Bounds on the spread of a π₄ hole in phenazine

Phenazine, C₁₂H₈N₂, has the SMILES c1ccc2nc3ccccc3nc2c1, whose order numbers its heavy atoms. It is held planar, with these (y, z) in Å and their images under y → −y and z → −z: C1 (−0.71, −3.57), C3 (1.42, −2.39), C4 (0.72, −1.14), N5 (1.43, 0). Hydrogens lie on the outer bisectors, with C–H = 1.09 Å. Ĥ is the Coulomb Hamiltonian of 8 of its 14 valence π electrons (86 electrons in all are frozen) in 9 orbitals: π₄² π₅² π₆² π₇² of Hartree–Fock (RHF) in 6-31G, and the lowest 5 of the 7 virtual π combinations closest to the STO-3G space. Its rounded integrals define a finite-basis problem, not the continuum one. Energies are in eV, with totals counted from E(RHF) = −567.751 Eh. The Fock levels are π₄ −11.90, π₅ −9.67, π₆ −8.93, π₇ −7.93, π₈ 2.35 (20% each on N12 and N5), π₉ 4.82, π₁₀ 6.07, π₁₁ 7.43 (11% each on N12 and N5) and π₁₂ 8.17. Percentages are uncertified weights of orbitals on atoms and, below, of vectors in excitations i → a of the RHF determinant (only the largest are listed).

ψ is the lowest of 1368 ¹Ag states (in D₂h). An electron is suddenly removed from π₄. Bound the probability F(t) that the ion is left less than t above ψ, from k Lanczos steps on the normalized hole state. Their diagonal and off-diagonal elements a_k and b_k are fixed by its first 2k energy moments (ψ comes from an untimed, verified diagonalization). Bounds are rounded outwards. Widths are taken from the printed bounds; other table entries, intermediate steps and diagnostics use unrounded values.

The π₄ spin orbital has occupation 0.9870, and its hole spreads over 1512 ²B₃u states with mean a₁ = 12.137, against Koopmans' 11.90. The variance, b₁² = 2.230², is 23% π₆ π₇ → π₉, 20% π₆² → π₈ and 9.5% π₅ π₇ → π₁₀. By Cantelli, F(8) ≤ 2.230²/(2.230² + 4.137²) ≈ 0.226 and F(20) ≥ 7.863²/(2.230² + 7.863²) ≈ 0.925.

With a₂ = 18.750 and b₂ = 4.568, the orthonormal polynomials at t = 14 are p₁ = 1.863/2.230 = 0.8354 and p₂ = (−4.750×0.8354 − 2.230)/4.568 = −1.3569. So a line at 14 can hold at most 1/(1 + 0.8354² + 1.3569²) ≈ 0.283. It does so when the Lanczos matrix is extended to 3×3 with the diagonal element 14 − 4.568×0.8354/(−1.3569) ≈ 16.8, which gives the rounded weights 0.6905 at 11, 0.2825 at 14 and 0.0270 at 22.7. By the Chebyshev–Markov–Stieltjes inequalities, its weight below t, without and with that line, encloses the true one: F(14) is in [0.690, 0.974]. No gap is needed.

The chain goes on with (a, b) = (27.4, 7.7), (30.6, 11.8), …, and 32 steps take 67 ms. The table bounds F(t), and its last row the most that any cell of a fine partition of the energy axis can hold:
t | k = 1 | k = 2 | k = 4 | k = 8 | k = 16 | k = 32
8 | [0, 0.226] | [0, 0.052] | [0, 0.004] | [0, 0.001] | [0, 0.001] | [0, 0.001]
10 | [0, 0.522] | [0, 0.269] | [0, 0.046] | [0, 0.007] | [0, 0.001] | [0, 0.001]
11 | [0, 0.794] | [0, 0.714] | [0, 0.502] | [0, 0.241] | [0, 0.004] | [0, 0.001]
12 | [0, 0.997] | [0.092, 0.954] | [0.554, 0.892] | [0.744, 0.864] | [0.784, 0.804] | [0.786, 0.787]
13 | [0.130, 1] | [0.489, 0.966] | [0.772, 0.903] | [0.814, 0.878] | [0.861, 0.867] | [0.865, 0.866]
14 | [0.410, 1] | [0.690, 0.974] | [0.818, 0.918] | [0.830, 0.901] | [0.865, 0.868] | [0.865, 0.866]
16 | [0.749, 1] | [0.830, 0.989] | [0.849, 0.972] | [0.857, 0.963] | [0.865, 0.922] | [0.880, 0.887]
20 | [0.925, 1] | [0.926, 1] | [0.957, 0.999] | [0.964, 0.998] | [0.971, 0.993] | [0.973, 0.990]
any one line | ≤ 1 | ≤ 0.94 | ≤ 0.88 | ≤ 0.85 | ≤ 0.79 | ≤ 0.79

Diagonalization (uncertified) finds the main lines 0.79 at 11.23 (73% π₄ hole), 0.079 at 12.32 (65% π₇² → π₈), 0.016 at 15.67 (23% π₆ π₇ → π₉) and 0.085 at 16.58 (27% π₅² → π₈). By k = 32, at least 21% of the π₄ hole is provably outside its strongest line.

For each hole, the same bounds on F at a window's two ends bound the weight in it:
hole | occupation | a₁ | b₁ | k | heaviest Ritz line | window | weight in it
π₄ | 0.987 | 12.14 | 2.23 | 32 | 0.786 at 11.23 | 9 to 13 | [0.865, 0.866]
π₅ | 0.976 | 10.10 | 1.90 | 32 | 0.927 at 9.63 | 8 to 12 | [0.926, 0.927]
π₆ | 0.976 | 9.37 | 2.08 | 32 | 0.965 at 8.98 | 7 to 11 | [0.964, 0.965]
π₇ | 0.963 | 8.49 | 2.37 | 32 | 0.956 at 8.01 | 6 to 10 | [0.956, 0.957]